Moment hierarchy for the spin-1/2 Heisenberg model on the doubled hexagonal close-packed lattice, J = (1, 1, 1)

Spins 1/2 sit on the infinite doubled hexagonal close-packed lattice (two copies, or layers, joined site by site). Its 3D cell has four sites (A1 to A4), and A1(1,0,0) is A1 shifted by (1,0,0) cells. Each cell's 26 bonds form three symmetry classes:
class 1, J₁ = 1: A1–A1(1,0,0), A1–A1(0,1,0), A1–A1(1,1,0), A2–A2(1,0,0), A2–A2(0,1,0), A2–A2(1,1,0), A3–A3(1,0,0), A3–A3(0,1,0), A3–A3(1,1,0), A4–A4(1,0,0), A4–A4(0,1,0), A4–A4(1,1,0) (in a layer, making sheets)
class 2, J₂ = 1: A1–A3, A1–A3(−1,0,0), A1–A3(0,1,0), A1–A3(0,0,−1), A1–A3(−1,0,−1), A1–A3(0,1,−1), A2–A4, A2–A4(−1,0,0), A2–A4(0,1,0), A2–A4(0,0,−1), A2–A4(−1,0,−1), A2–A4(0,1,−1) (in a layer, making separate nets)
class 3, J₃ = 1: A1–A2, A3–A4 (rungs, making dimers)
H = Σ J Sᵢ·Sⱼ counts each bond once, with ħ = 1. Bound the ground-state energy per site, e.

Bounds and proved ranges are rounded outwards (lower ends down, upper ends up), and a tiny safety margin can shift even round values. Gaps and percentages come from the printed numbers.

Let c₁, c₂, c₃ be the means of ⟨S·S⟩ over each class. Then e = 3c₁ + 3c₂ + 0.5 c₃. Squares give a first bound. Their four-spin terms cancel by S×S = iS, and an unbonded pair is given its extreme S·S.
Let S be A1's spin, and L₁ the sum over A1(1,0,0), A1(−1,0,0), A1(0,1,0), A1(0,−1,0), A1(1,1,0), A1(−1,−1,0), L₂ the sum over A3, A3(−1,0,0), A3(0,1,0), A3(0,0,−1), A3(−1,0,−1), A3(0,1,−1) and L₃ the spin of A2. For U = −5.6 S − 0.5 L₁ − 0.5 L₂ − 0.5 L₃ + iS×(L₁ + L₂ + L₃) and V = 2.8 + S·(L₁ + L₂ + L₃),
  0 ≤ U†·U + V² = 31.36 + 20.4 S·L₁ + 20.4 S·L₂ + 20.4 S·L₃ + L₁² + 2L₁·L₂ + 2L₁·L₃ + L₂² + 2L₂·L₃ + L₃².
On average S·L₁ = 6c₁, S·L₂ = 6c₂, S·L₃ = c₃, L₁² ≤ 9 + 12c₁, L₁·L₂ ≤ 6 + 12c₂, L₁·L₃ ≤ 1.5, L₂² ≤ 9 + 12c₁, L₂·L₃ ≤ 1.5 and L₃² = 0.75, so 146.4 c₁ + 146.4 c₂ + 20.4 c₃ ≥ −68.11.
Multiplying by 0.02049 gives e ≥ −1.39558 + R, with the remainder R = 0.00027 c₁ + 0.00027 c₂ + 0.08201 c₃ (rounded away from zero). Since c₁ ≥ −3/4, c₂ ≥ −3/4 and c₃ ≥ −3/4, R ≥ −0.06192. So e ≥ −1.4575.

Any state bounds e from above. These repeat a unit along the given cell vectors, perhaps with commuting or disjoint gates on top, so that interval arithmetic can evaluate them on the infinite lattice.
optimized unit | repeated by | e ≤
eight unentangled spins | (1,2,0) (1,0,0) (0,0,1) | −0.625 + 10⁻⁶
eight spins with 52 commuting gates exp(−iθSᶻSᶻ), one a bond, in local axes | (1,2,0) (1,0,0) (0,0,1) | −0.8017
one 16-site cluster | (2,0,0) (1,2,0) (0,0,1) | −0.7321
one 16-site cluster joined by four 4-site gates | (2,2,0) (1,0,1) (1,0,−1) | −0.7782

The matrix ⟨P†Q⟩ over any list of operators is positive semidefinite in every state. A ground state averaged over symmetries keeps its energy, so entries can be equated under translations and 48 point operations, and many vanish or coincide by spin symmetries and time reversal. Optimizing over the remaining entries, or moments, is a semidefinite program, whose dual certificate is verified in interval arithmetic. The list is centred on A1, with 1 included, and reach is the sum of an operator's sites' distances from the centre, in bonds. For example, with A1, A1(1,0,0), A3 as sites 0 to 2, the matrix's real part, summed over components, includes
P \ Q | S₀ | S₁ | S₂ | iS₀×S₁ | iS₀×S₂
S₀ | 3/4 | c₁ | c₂ | −c₁ | −c₂
S₁ | c₁ | 3/4 | c₂ | c₁ | 0
S₂ | c₂ | c₂ | 3/4 | 0 | c₂
iS₀×S₁ | −c₁ | c₁ | 0 | 3/8 − (1/2)c₁ | (1/2)c₂
iS₀×S₂ | −c₂ | 0 | c₂ | (1/2)c₂ | 3/8 − (1/2)c₂

rung | operators added (how many) | moments | e ≥ | relative gap to −0.8017 | uncertified c₁, c₂, c₃ | seconds
1 | Sᵢ to reach 1 (14) | 11 | −1.8751 | 134% | −0.25, −0.25, −0.75 | <0.1
2 | Sᵢ to reach 2 (70) | 53 | −1.8751 | 134% | −0.25, −0.25, −0.75 | <0.1
3 | Sᵢ·Sⱼ on bonds to reach 2 (37) | 97 | −1.3526 | 69% | −0.18, −0.18, −0.54 | <0.1
4 | Sᵢ×Sⱼ on bonds to reach 2 (37) | 166 | −0.9935 | 24% | −0.13, −0.14, −0.36 | 0.1
5 | rank-2 SᵢSⱼ on bonds to reach 2 (37) | 166 | −0.9935 | 24% | −0.13, −0.14, −0.36 | 0.1
6 | products of spins two steps apart to reach 2 (330) | 1188 | −0.9638 | 20% | −0.13, −0.13, −0.38 | 2
7 | Sᵢ to reach 3 (210); Sᵢ·Sⱼ on bonds to reach 4 (277); Sᵢ×Sⱼ on bonds to reach 3 (145); rank-2 SᵢSⱼ on bonds to reach 3 (145) | 4188 | −0.9109 | 14% | −0.12, −0.12, −0.35 | 52
Rank 2 is the symmetric traceless part of the tensor product, and pairs two steps apart get all three products. Three-spin products live on connected triples, as Sᵢ(Sⱼ·Sₖ) and Sᵢ·(Sⱼ×Sₖ). The levels of a triangular bipyramid require 3c₁ + 6c₂ ≥ −1.75, but rungs 1 and 2 have −2.25 and −2.25. Rung 3 has −1.62.

Starting from rung 6's −0.9638, each group of operators is either dropped or extended by one shell, and the extensions' gains were used to choose rung 7:
operators | e ≥ if dropped | next reach (how many) | moments | e ≥ if extended
Sᵢ | −0.9643 | 3 (210) | 1281 | −0.9255
Sᵢ·Sⱼ on bonds | −0.9638 | 3 (145) | 1862 | −0.9638
Sᵢ×Sⱼ on bonds | −0.9642 | 3 (145) | 2500 | −0.9326
rank-2 SᵢSⱼ on bonds | −0.9638 | 3 (145) | 3148 | −0.9638
products of spins two steps apart | −0.9935 | not run | – | –
three-spin products | absent | 2 (312) | 1188 | −0.9636
Dropping products of spins two steps apart costs most, 0.0297 or 18% of that rung's gap. Of the extensions that were run, that of Sᵢ gains most, 0.0383 or 24% of that rung's gap. Adding Sᵢ·Sⱼ on bonds gained 0.5225 at first, but none of that is lost by dropping them now.

Rung 7 raises the −1.4575 worked out above to −0.9109, with a separate certificate that isn't printed. So −0.9109 ≤ e ≤ −0.8017, which is 0.1767 to 0.2859 below the unentangled state's −0.625. Minimizing and maximizing a mean under rung 6 and e ≤ −0.8017 bounds it too.
symmetry-averaged mean | rung 7, uncertified | best trial state | proved range
c₁ | −0.120 | −0.108 | −0.207 to 0.032
c₂ | −0.125 | −0.108 | −0.248 to −0.012
c₃ | −0.354 | −0.306 | −0.642 to 0.063
S·S on A1–A3(1,1,0) (2 steps) | 0.105 | not run | ≥ −0.067
S·S on A1–A4 (2 steps) | 0.082 | not run | −0.094 to 0.173
S·S on A1–A4(1,1,0) (3 steps) | −0.101 | not run | ≥ −0.394
S·S on A1–A2(0,0,1) (3 steps) | −0.177 | not run | not run

At other values of J₃, rung 6 and a state with commuting gates, its repeating unit and angles chosen afresh for each row, give these bounds, beside the rung's uncertified means:
J₃ | e ≥ | e ≤ | relative gap | c₁ | c₂ | c₃ | S·S on A1–A3(1,1,0)
0.25 | −0.8506 | −0.7027 | 21% | −0.14 | −0.13 | −0.21 | 0.11
0.5 | −0.8812 | −0.7322 | 20% | −0.14 | −0.13 | −0.28 | 0.12
0.75 | −0.9195 | −0.7652 | 20% | −0.14 | −0.13 | −0.33 | 0.12
1.25 | −1.0131 | −0.8417 | 20% | −0.13 | −0.12 | −0.41 | 0.11
1.5 | −1.0667 | −0.8853 | 20% | −0.12 | −0.12 | −0.44 | 0.10
2 | −1.1847 | −0.9833 | 20% | −0.12 | −0.11 | −0.50 | 0.10